Using the spin of an open shell in a 2-RDM bound: 7 electrons in 6 orbitals of LiS at 2.50 Å

LiS, with its nuclei 2.50 Å apart along z. We keep 7 electrons in 6 localized ROHF/cc-pVDZ orbitals of the doublet, and freeze the other 12. Filled in the mean field: 1 = σ(Li–S), 2 = sp(S), 3 = px(S). Half filled: 4 = py(S). Empty: 5 = py(Li), 6 = σ*(Li–S).

H = Σ h_pq E_pq + ½ Σ (pq|rs)(E_pq E_rs − δ_qr E_ps), where E_pq = a_p†a_q + b_p†b_q, and a and b annihilate up and down electrons. Our bounds are for this finite model, defined by these rounded integrals, with h_pq = h_qp, (pq|rs) = (qp|rs) = (rs|pq) and all others zero. All energies are in millihartree.
h11 = −2957, h22 = −2966, h33 = −2652, h44 = −2697, h55 = −1148, h66 = −1616, h12 = −326, h16 = 410, h26 = −1, h45 = 223
(11|11) = 538, (11|22) = 358, (11|33) = 412, (11|44) = 418, (11|55) = 201, (11|66) = 305, (22|22) = 555, (22|33) = 420, (22|44) = 430, (22|55) = 159, (22|66) = 240, (33|33) = 437, (33|44) = 397, (33|55) = 170, (33|66) = 257, (44|44) = 454, (44|55) = 176, (44|66) = 259, (55|55) = 213, (55|66) = 194, (66|66) = 235
(12|12) = 13, (13|13) = 60, (14|14) = 60, (15|15) = 5, (16|16) = 47, (23|23) = 60, (24|24) = 62, (25|25) = 5, (26|26) = 13, (34|34) = 24, (35|35) = 1, (36|36) = 11, (45|45) = 11, (46|46) = 10, (56|56) = 26
(11|12) = 16, (11|16) = −85, (11|26) = −22, (11|45) = −32, (22|12) = 29, (22|16) = −66, (22|26) = 29, (22|45) = −52, (33|12) = 34, (33|16) = −67, (33|26) = −1, (33|45) = −38, (44|12) = 35, (44|16) = −71, (44|45) = −48, (55|12) = −4, (55|16) = 11, (55|26) = −16, (55|45) = 7, (66|12) = 2, (66|16) = −16, (66|26) = −14, (66|45) = −7
(12|16) = −14, (12|26) = −1, (12|45) = −9, (13|23) = 36, (13|36) = −7, (14|15) = −2, (14|24) = 37, (14|25) = −12, (14|46) = −9, (14|56) = 17, (15|24) = −5, (15|25) = −1, (15|46) = 5, (15|56) = 8, (16|26) = −4, (16|45) = 17, (23|36) = −2, (24|25) = −15, (24|46) = −3, (24|56) = 7, (25|46) = −1, (25|56) = −7, (26|45) = −4, (34|35) = −3, (46|56) = 6

How cheaply can we narrow the window on the energy E of the lowest doublet, and how much comes from its spin alone? The variational 2-RDM (two-electron reduced density matrix) lower bound, or bootstrap, is a semidefinite program. Its unknowns are the one- and two-body moments (expectation values), and it minimizes ⟨H⟩ under conditions that the true state meets. The moments that it finds, the minimizer, need not be those of any state. They can be taken real, and averaged over spin rotations and the changes of orbitals' signs that leave H unchanged. For an open shell, averaging over rotations makes the program smaller but the bound weaker. We start with the sum rules ⟨N⟩ = 7, ⟨E_pq N⟩ = 7⟨E_pq⟩ and ⟨S²⟩ = ¾, and with ⟨O†O⟩ ≥ 0 for every O that removes two electrons (the P condition), adds two (Q) or moves one (G). Our plan from the start is to take the state with Sz = S in place of the average over rotations. In the first step we compare that with some cheap conditions, and then we set a target for the gap. At each later step we try further conditions, going on to larger ones, up to a limit, if none gains much. We shortlist them by their results, and from that list keep the cheapest that meets the target, or else the cheapest that gains at least two thirds as much as the best.

For orbital 1, say, α1 = a1†a1, β1 = b1†b1, α1′ = 1 − α1, n1 = E11, m1 = 2 − n1, q1 = n1 − 1, S1 is its spin, and z1, s1 and d1 project on zero, single and double occupation. A configuration lists the number of electrons in each orbital. The upper bound comes from a trial state, here the lowest doublet eigenvector, at −11484.761. Its main configurations, with their weights rounded down, are 221200 97.4%, 221110 1.5%, 121111 0.33%, 021202 0.25%, 121201 0.08%, 111202 0.08%. Numbers are computed in floating point unless they are called proved. Proved bounds are rounded outwards. Unproved energies and gains can be off by 1 in their last digit, as we round them so that they add up. Working uses the printed numbers, an expectation value given without working uses the unrounded moments, and a 0 may be a small number rounded.

Step 1. P, Q and G give −11485.844, which leaves a gap of 1.083. We show a few of the moments, rounded, in units of 10⁻⁴. We mostly pick ones that differ a lot from the trial state's, or that a test below depends on.
moment | meaning | trial state | minimizer
d6 | σ*(Li–S) doubly occupied | 39 | 54
n5 | electrons in py(Li) | 211 | 189
q3 | excess electrons in px(S) | 0 | 2990
s3 | px(S) singly occupied | 10000 | 7004
m2q3 | holes in sp(S) times excess electrons in px(S) | 0 | 50
S3·S6 | spin correlation of px(S) and σ*(Li–S) | −6 | 13
E21 | an electron from σ(Li–S) to sp(S) | 47 | 73
Against the trial state, the minimizer changes the terms of H that move no electrons by +0.95. Among the others, it saves most on moving an electron from σ(Li–S) to sp(S) (−1.05), then two electrons from σ(Li–S) and sp(S) to py(S) and py(Li) (−0.55), then a pair from σ(Li–S) to σ*(Li–S) (−0.47).

In this step we search separately for inequalities that involve the total spin, and reserve up to two numbered tests for them, even if other kinds of test promise more. To find the other numbered tests, we scan thousands of simple inequalities and equations at the minimizer, and pick a few that it breaks, favouring short ones with a large estimated gain. For contrast, we sometimes add one that it meets.

(1) Let T = S5 + S6, the spin of py(Li) and σ*(Li–S), and R = S − T. They must couple to spin ½, so T·S = ½(S² + T² − R²) is 0 if T² = 0, and otherwise has these ranges: T² = ¾, −¼ to ¾; T² = 2, −½ to 1. So T² + 3 T·S ≥ 0.
⟨T²⟩ = ⟨¾ s5 + ¾ s6 + 2 S5·S6⟩ = ¾(176) + ¾(30) + 2(−18) = 118.5
⟨T·R⟩ = ⟨S1·S5 + S2·S5 + S3·S5 + S4·S5 + S1·S6 + S2·S6 + S3·S6 + S4·S6⟩ = 10 + (−6) + (−54) + (−118) + (−24) + (−7) + 13 + 4 = −182
With T·S = T² + T·R, ⟨T² + 3 T·S⟩ = ⟨4 T² + 3 T·R⟩ = 4(118.5) + 3(−182) = −72, which is impossible. The trial state gives 65. Mixing in 72/137 ≈ 53% of the trial state would repair it, so alone it can close at most that much of the gap.

(2) While px(S) holds one electron, the other orbitals have spin 0 or 1, to make ½ in all. Then S3·S = ½(S² + S3² − (S − S3)²) is ¾ or −¼. So S3·S ≤ ¾ s3.
⟨S3·S⟩ = ⟨¾ s3 + S1·S3 + S2·S3 + S3·S4 + S3·S5 + S3·S6⟩ = ¾(7004) + 17 + 2 + 36 + (−54) + 13 = 5267
⟨¾ s3 − S3·S⟩ = ¾(7004) − 5267 = −14, which is impossible. The trial state gives 17.4. So alone it can close at most 14/31.4 ≈ 45% of the gap.

(3) An odd number of electrons in σ(Li–S), sp(S), px(S) and σ*(Li–S) leaves a net spin. With Y = m1 + m2 − q3 − n6 and T = S1 + S2 − S3 + S6, Y + 2Tz is odd, so its square is at least 1, and averaging over rotations gives 3Y² + 4T² ≥ 3.
⟨Y²⟩ = ⟨1 + m1 + m2 + n6 + 2 z1 + 2 z2 − s3 + 2 d6 + 2 m1m2 − 2 m1q3 − 2 m1n6 − 2 m2q3 − 2 m2n6 + 2 q3n6⟩ = 10000 + 132 + 58 + 138 + 2(33) + 2(6) − 7004 + 2(54) + 2(20) − 2(38) − 2(196) − 2(50) − 2(49) + 2(15) = 2914
⟨T²⟩ = ⟨¾ s1 + ¾ s2 + ¾ s3 + ¾ s6 + 2 S1·S2 − 2 S1·S3 + 2 S1·S6 − 2 S2·S3 + 2 S2·S6 − 2 S3·S6⟩ = ¾(66) + ¾(45) + ¾(7004) + ¾(30) + 2(−9) − 2(17) + 2(−24) − 2(2) + 2(−7) − 2(13) ≈ 5215
⟨3Y² + 4T² − 3⟩ = 3(2914) + 4(5215) − 30000 = −398, which is impossible. The trial state gives 149. So alone it can close at most 398/547 ≈ 73% of the gap.

Erdahl's T2 condition is ⟨O†O + OO†⟩ ≥ 0 for any sum O of products of a creator followed by two annihilators. The three-body terms cancel. Braces limit O to some orbitals. Three sets in braces give the orbitals for each of O's three factors. We can ask that a few orbitals have a positive reduced density matrix, with only the electron numbers and spins that the other orbitals can complete. Its higher moments are new unknowns, shared with any other condition on those orbitals.
A condition's cost is its number of Lagrange multipliers: one for an equation or inequality, and r(r + 1)/2 for each spin block with r rows, which makes 2034 for P, Q and G. Its least eigenvalue is that of its matrix at the current minimizer, in the moments' units, with a row for each distinct product of operators. Its gain is the rise in the bound when we add it and solve again. A density matrix has a row for each allowed state. Higher moments are chosen to make the least eigenvalue as large as possible, even where kept conditions share them.
Instead of averaging over rotations, we can take the member |ψ⟩ of the multiplet with Sz = S. Its up and down moments are then separate unknowns, the sum rules say that N↑ − 4, N↓ − 3 and S₊ = Σ a_p†b_p annihilate it, and each block has one change in Sz instead of one spin.
To search for good orbitals for a type of condition, we estimate the gains of many choices, solve with up to three of the most promising, and list the best. Other candidates may just take the orbitals of a numbered test. In all we solve with 16 conditions, and list 11.
condition | cost | least eigenvalue | gain
(3) alone | 1 | – | 0.082
(2) alone | 1 | – | 0.021
(1) alone | 1 | – | 0.048
(2) for every choice of orbitals | 6 | – | 0.021
(1) for every choice of orbitals | 15 | – | 0.048
density matrix of {1,3,6} | 104 | −2.6 | 0.257
T2 on {1,6}†{1,3}{2,3,6} | 308 | −30 | 0.140
density matrices of {1,2,3}, {1,2,6}, {1,3,6} and {1,5,6} | 416 | −2.6 | 0.534
T2 on {1,2,6} | 423 | −6.8 | 0.143
density matrix of {1,2,3,6} | 846 | −0.99 | 0.613
P, Q and G for Sz = S | 5772 | – | 0.895
Taking Sz = S gains most in this table, but we put a low cap on the others' cost. Adding all of T1 instead, as defined below, would gain 0.842 at a cost of 2695. As planned, we take Sz = S from now on, and the gap falls to 0.188. We set a target of 0.03.

Step 2. The unit is now 10⁻⁵.
moment | meaning | trial state | minimizer
s3 | px(S) singly occupied | 100000 | 88548
α3 − β3 | spin density of px(S) | 99768 | 88337
α4 − β4 | spin density of py(S) | 590 | 11949
E41E52 | electrons from σ(Li–S) to py(S) and from sp(S) to py(Li) | −34 | 820
E64E41 | electrons from py(S) to σ*(Li–S) and from σ(Li–S) to py(S) | −292 | 359

(4) X = m4 − n5, or 2 less the electrons in py(S) and py(Li), takes integer values, so X² ≥ X.
⟨X⟩ = ⟨m4 − n5⟩ = 13395 − 2015 = 11380
⟨X²⟩ = ⟨α4′ + β4′ + α5 + β5 + 2 α4′β4′ − 2 α4′α5 − 2 β4′α5 − 2 α4′β5 − 2 β4′β5 + 2 α5β5⟩ = 723 + 12672 + 810 + 1205 + 2(100) − 2(711) − 2(187) − 2(75) − 2(1195) + 2(73) = 11420
⟨½X(X − 1)⟩ = ½(11420) − ½(11380) = 20, so it holds. The trial state gives 40.

T1 is like T2, but for products of three annihilators.
(5) This tests the amplitude for moving an electron from σ(Li–S) to σ*(Li–S) with the T1 operators u = a4a5b6, v = a2a5b5 and w = a1b4a5, writing (u,v) for ⟨u†v + vu†⟩.
(u,u) = ⟨α4α5β6 + α4′α5′β6′⟩ = ⟨α4′ − α4′α5 − α4′β6 + α5β6⟩ = 723 − 711 − 155 + 146 = 3
(v,v) = ⟨α2α5β5 + α2′α5′β5′⟩ = ⟨α2′ − α2′α5 − α2′β5 + α5β5⟩ = 137 − 41 − 28 + 73 = 141
(w,w) = ⟨α1β4α5 + α1′β4′α5′⟩ = ⟨α5 + α1′β4′ − α1′α5 − β4′α5⟩ = 810 + 146 − 77 − 187 = 692
(u,v) = ⟨a4†b6†b5a2⟩ = 43
(u,w) = ⟨−a4†b6†b4a1⟩ = −101
(v,w) = ⟨−a2†b5†b4a1⟩ = 23
For O = 6u − 2v + w, (O,O) = 36(3) + 4(141) + 692 − 24(43) + 12(−101) − 4(23) = −972, which is impossible. The trial state gives 367. So alone it can close at most 972/1339 ≈ 73% of the gap.

(6) In a doublet, the spins of py(Li) and σ*(Li–S) are correlated equally along every axis, since S5·S6 − 3 S5z S6z has spin 2, which can't couple ½ to ½.
⟨S5·S6 − 3 S5z S6z⟩ = ⟨−½ α5α6 + ½ β5α6 + ½ α5β6 − a5†b6†b5a6 − ½ β5β6⟩ = −½(94) + ½(143) + ½(146) − 83 − ½(77) = −24, which is impossible.

Spin-resolved P, Q and G count only the part of O|ψ⟩ whose spin equals its Sz = M ≥ 0. With O′ = [S₊, O] and O″ = [S₊, O′], its squared norm is ⟨O†O⟩ − ⟨O′†O′⟩/(2M + 2) + ⟨O″†O″⟩/(2(2M + 2)(2M + 3)). The quadrupole sum rules say that all two-body operators of spin 2 have zero expectation in a doublet.
We solve with 15 conditions, and list 12.
condition | cost | least eigenvalue | gain
(5) alone | 1 | – | 0.007
density matrix of {4,5} | 26 | – | 0.000
T2 on {1,2} | 116 | −2.1 | 0.000
quadrupole sum rules | 120 | – | 0.041
density matrix of {1,2,6} | 218 | – | 0.035
T2 on {1,2,6}†{4,5}{4,5} | 252 | −29 | 0.002
T1 on {1,5}{2,4}{5,6} | 462 | −32 | 0.014
density matrices of {1,2,3}, {1,2,6} and {1,4,6} | 654 | – | 0.077
spin-resolved Q | 786 | −7.6 | 0.007
spin-resolved P | 786 | −7.7 | 0.003
T1 on {2,5}{5,6}{1,2,4,5} | 812 | −32 | 0.035
spin-resolved G | 3294 | −36 | 0.054
We keep the density matrices of {1,2,3}, {1,2,6} and {1,4,6}, and the gap falls to 0.111.

Step 3.
moment | meaning | trial state | minimizer
s3 | px(S) singly occupied | 100000 | 96454
m1n6 | holes in σ(Li–S) times electrons in σ*(Li–S) | 1600 | 1656
α3 − β3 | spin density of px(S) | 99768 | 96217
α4 − β4 | spin density of py(S) | 590 | 4117
E61² | a pair from σ(Li–S) to σ*(Li–S) | −9840 | −10035

(7) This tests the amplitude for moving an electron from σ(Li–S) to sp(S) with the T1 operators u = a1b1b6, v = a1b2b6, w = b1a2b6 and x = a4b4b6.
(u,u) = ⟨α1β1β6 + α1′β1′β6′⟩ = ⟨β6 + α1′β1′ − α1′β6 − β1′β6⟩ = 81
(v,v) = ⟨α1β2β6 + α1′β2′β6′⟩ = ⟨β6 + α1′β2′ − α1′β6 − β2′β6⟩ = 270
(w,w) = ⟨β1α2β6 + β1′α2′β6′⟩ = ⟨β6 + β1′α2′ − β1′β6 − α2′β6⟩ = 96
(x,x) = ⟨α4β4β6 + α4′β4′β6′⟩ = ⟨β6 + α4′β4′ − α4′β6 − β4′β6⟩ = 464
(u,v) = ⟨−b2†b1α1′ + b2†b1β6⟩ = 137
(u,w) = ⟨a2†a1β1′ − a2†a1β6⟩ = −36
(u,x) = ⟨a4†b4†b1a1⟩ = 92
(v,w) = ⟨−a1†b2†b1a2⟩ = −43
(v,x) = ⟨a4†b4†b2a1⟩ = −36
(w,x) = ⟨−a4†b4†b1a2⟩ = 45
For O = 4u − 2v + w − x, (O,O) = 16(81) + 4(270) + 96 + 464 − 16(137) + 8(−36) − 8(92) − 4(−43) + 4(−36) − 2(45) = −342, which is impossible. The trial state gives 181. So alone it can close at most 342/523 ≈ 65% of the gap.

(8) In a doublet, the spins of σ(Li–S) and σ*(Li–S) are correlated equally along every axis, since 3 S1z S6z − S1·S6 has spin 2, which can't couple ½ to ½.
⟨3 S1z S6z − S1·S6⟩ = ⟨−½ α1′α6 + ½ β1′α6 + ½ α1′β6 + a1†b6†b1a6 − ½ β1′β6⟩ = −½(452) + ½(362) + ½(309) + 147 − ½(533) = −10, which is impossible.

We solve with 15 conditions, and list 11.
condition | cost | least eigenvalue | gain
(7) alone | 1 | – | 0.004
T2 on {1,2} | 116 | 2.7 | 0.000
quadrupole sum rules | 120 | – | 0.025
T1 on {6}{1,4}{1,2,4} | 144 | −16 | 0.006
density matrix of {4,5,6} | 218 | – | 0.007
T1 on {1,2,4,6} | 620 | −23 | 0.013
density matrices of {1,2,4}, {1,2,5} and {4,5,6} | 654 | – | 0.011
T1 on {6}{1,2,4,5}{1,2,4,5,6} | 744 | −23 | 0.018
spin-resolved Q | 786 | −2.9 | 0.002
spin-resolved P | 786 | −3.6 | 0.001
spin-resolved G | 3294 | −18 | 0.017
We keep the quadrupole sum rules, and the gap falls to 0.086.

Step 4.
moment | meaning | trial state | minimizer
s3 | px(S) singly occupied | 100000 | 98081
m1n6 | holes in σ(Li–S) times electrons in σ*(Li–S) | 1600 | 1647
α3 − β3 | spin density of px(S) | 99768 | 97845
α4 − β4 | spin density of py(S) | 590 | 2482
E21 | an electron from σ(Li–S) to sp(S) | 468 | 490
Against the trial state, the minimizer changes the terms of H that move no electrons by +0.201. Among the others, it saves most on moving an electron from σ(Li–S) to sp(S) (−0.100), then a pair from σ(Li–S) to σ*(Li–S) (−0.089).

(9) This tests the amplitude for moving an electron from σ(Li–S) to sp(S) with the T1 operators u = a1b1b6, v = a1b2b6 and w = a4b4b6.
(u,u) = ⟨α1β1β6 + α1′β1′β6′⟩ = ⟨β6 + α1′β1′ − α1′β6 − β1′β6⟩ = 645 + 265 − 309 − 518 = 83
(v,v) = ⟨α1β2β6 + α1′β2′β6′⟩ = ⟨β6 + α1′β2′ − α1′β6 − β2′β6⟩ = 645 + 41 − 309 − 121 = 256
(w,w) = ⟨α4β4β6 + α4′β4′β6′⟩ = ⟨β6 + α4′β4′ − α4′β6 − β4′β6⟩ = 645 + 96 − 146 − 128 = 467
(u,v) = ⟨−b2†b1α1′ + b2†b1β6⟩ = −102 + 239 = 137
(u,w) = ⟨a4†b4†b1a1⟩ = 89
(v,w) = ⟨a4†b4†b2a1⟩ = −35
For O = 5u − 3v − w, (O,O) = 25(83) + 9(256) + 467 − 30(137) − 10(89) + 6(−35) = −364, which is impossible. The trial state gives 483. So alone it can close at most 364/847 ≈ 43% of the gap.

We solve with 21 conditions, and list 12. From a long list like this one we also drop some at random, but never the best of all.
condition | cost | least eigenvalue | gain
(9) alone | 1 | – | 0.003
(9) with any coefficients | 6 | −11 | 0.004
T2 on {1,2} | 116 | 2.3 | 0.000
T2 on {1,4}†{5}{1,4,5} | 230 | −0.85 | 0.000
T1 on {1,2,4,6} | 620 | −20 | 0.010
density matrices of {1,2,4}, {1,4,5} and {4,5,6} | 654 | – | 0.008
T1 on {6}{1,2,4,5}{1,2,4,5,6} | 744 | −19 | 0.010
spin-resolved P | 786 | −2.5 | 0.001
spin-resolved Q | 786 | −0.66 | 0.001
T1 on {1,4}{1,2,4}{1,5,6} | 868 | −20 | 0.013
T1 on {4,6}{1,4,5}{1,2,5,6} | 1572 | −23 | 0.032
spin-resolved G | 3294 | −10 | 0.010
We keep T1 on {4,6}{1,4,5}{1,2,5,6}, and the gap falls to 0.054.

Step 5.
moment | meaning | trial state | minimizer
q3 | excess electrons in px(S) | 0 | 891
s3 | px(S) singly occupied | 100000 | 99108
α3 − β3 | spin density of px(S) | 99768 | 98873
α4 − β4 | spin density of py(S) | 590 | 1465
E21 | an electron from σ(Li–S) to sp(S) | 468 | 484

T2′ extends T2 by letting each of its two squares add its own single annihilators, on any of the same orbitals, to O.
We solve with 18 conditions, and list 12.
condition | cost | least eigenvalue | gain
T2 on {1,2} | 116 | 1.9 | 0.000
T1 on {1,2,4,6} | 620 | −1.2 | 0.000
spin-resolved Q | 786 | −0.58 | 0.002
spin-resolved P | 786 | −1.8 | 0.001
T1 on {1,4}{1,2,4}{1,5,6} | 868 | −2.1 | 0.000
density matrices of {1,2,4}, {1,2,5}, {1,3,4} and {1,3,5} | 872 | – | 0.002
T1 on {1,2,4,5,6} | 2660 | −7.6 | 0.015
spin-resolved G | 3294 | −7.3 | 0.005
T2′ on {1,2,4,5,6}†{4,5,6}{4,5,6} | 5210 | −8.0 | 0.008
T2 on {1,4,5,6} | 8432 | −2.6 | 0.001
all of T1 | 8610 | −7.7 | 0.018
T2 on {1,2,4,5,6}†{1,4,5,6}{1,4,5,6} | 13140 | −10 | 0.007
The last addition has cut the gain of T1 on {1,2,4,6} from 0.010 to 0.000. We keep T1 on {1,2,4,5,6}, and the gap falls to 0.039.

Step 6.
moment | meaning | trial state | minimizer
q3 | excess electrons in px(S) | 0 | 541
s3 | px(S) singly occupied | 100000 | 99459
α3 − β3 | spin density of px(S) | 99768 | 99225
α4 − β4 | spin density of py(S) | 590 | 1120
E21 | an electron from σ(Li–S) to sp(S) | 468 | 478

We solve with 10 conditions, and list 8.
condition | cost | least eigenvalue | gain
density matrix of {1,2,5} | 218 | – | 0.001
spin-resolved P | 786 | −0.07 | 0.001
spin-resolved Q | 786 | −0.25 | 0.001
T2 on {1,2,3} | 1422 | 0.40 | 0.000
T2 on {1,2,6}†{2,5}{1,5,6} | 2592 | −1.6 | 0.001
spin-resolved G | 3294 | −1.7 | 0.002
all of T1 | 8610 | −1.8 | 0.003
T2 on {1,2,4,5,6} | 33350 | −9.3 | 0.030
We keep T2 on {1,2,4,5,6}, and the gap falls to 0.009.

That meets the target. All three spin-resolved conditions and the quadrupole sum rules, in place of our additions, would leave 0.104. Leaving out each addition in turn would lose 0.001, 0.005, 0.000, 0.002 and 0.030. So T1 on {1,2,4,5,6}, the costliest that the target can spare, could now be dropped, which would save 2660 and leave a gap of 0.011. For comparison, P, Q and G for Sz = S would leave 0.046 with all of T1 at a cost of 8610, or 0.001 with all of T2′ at a cost of 109632.

For the conditions that we kept, the Lagrange multipliers write H as a constant plus terms with nonnegative expectation values (a sum-of-squares certificate, too long to print). Rounding them and the trial state, checking in exact arithmetic and rounding the result outwards proves −11484.771 ≤ E ≤ −11484.761.
Evaluating the certificate in the trial state shows where the remaining gap is, rounded so as to add up: 0.003 in G, 0.001 in T1 on {1,2,4,5,6} and 0.005 in T2 on {1,2,4,5,6}. The other conditions have under 0.001 each.